Onsager's bound for 35 ions in a round harmonic trap

35 classical point ions move in three dimensions: 15 of kind A (charge q = 3, stiffness s = 1) and 20 of kind B (charge q = 2, stiffness s = 6). A pair at distance r has the energy qq′/r, and the trap gives each particle qsρ²/2, where ρ is its distance from the centre. Enclose the lowest energy E₀.

Bounds are rounded outwards (lower ones down, upper ones up). Percentage gaps come from the printed bounds.

Onsager's idea is to smear each charge over a ball of radius a. By Newton's theorem that can only lower the repulsions, and it adds the self-energy 3q²/(5a). The result is a charged fluid, whose energy is convex in its density, so it can't lie below the fluid's equilibrium.

The fluid. A layer that encloses the charge y balances at ρ³ = y/s, and adds (3/2)(sy²)^(1/3) per unit charge, whose integral is 0.9(sy⁵)^(1/3). Stiffer kinds lie inside, with empty gaps between them.
kind | y | ρ | energy
B | 0 to 40 | 0 to 1.882 | 765.11
A | 40 to 85 | 3.42 to 4.397 | 1057.85
The total is 1822.96.

Smearing also raises a particle's trap energy by (3/10)qsa². The two costs are least at a³ = q/s, when the ball has the fluid's density, and then total 0.9q²/a. The table uses the unrounded a.
kind | a | cost each | cost in all
A | 1.4422 | 5.61623 | 84.24
B | 0.6934 | 5.1921 | 103.84
Subtracting 188.08 gives E₀ ≥ 1634.8.

The best of 300 numerical descents gives 1634.8 ≤ E₀ ≤ 1653.2. Its particles lie at these ρ:
kind | fluid | crystal | 2a | median distance to the nearest particle of any kind
A | 3.42–4.40 | 15 at 3.82–3.83 | 2.88 | 2.64
B | 0.00–1.88 | 1 at 0.001, 19 at 1.38–1.41 | 1.39 | 1.08

Overlapping balls account for 2.3% of the gap (uncertified, from unrounded values): 55 BB pairs within 1.39, the closest at 1.07. The rest is the smeared crystal's energy above the fluid's. Relative to the correlation energy, 169.8, by which the crystal undercuts the 1822.96 of the fluid, the gap is 11%. Other shapes, each at its best size, do no better:
smearing | lower bound | gap
hollow spheres | 1625.4 | 16%
Gaussian clouds | 1628.4 | 15%
balls of one radius, 0.91 | 1610.4 | 25%

By the virial theorem the trap holds a third of E₀, so in any ground state its energy is between 544.9 and 551.1.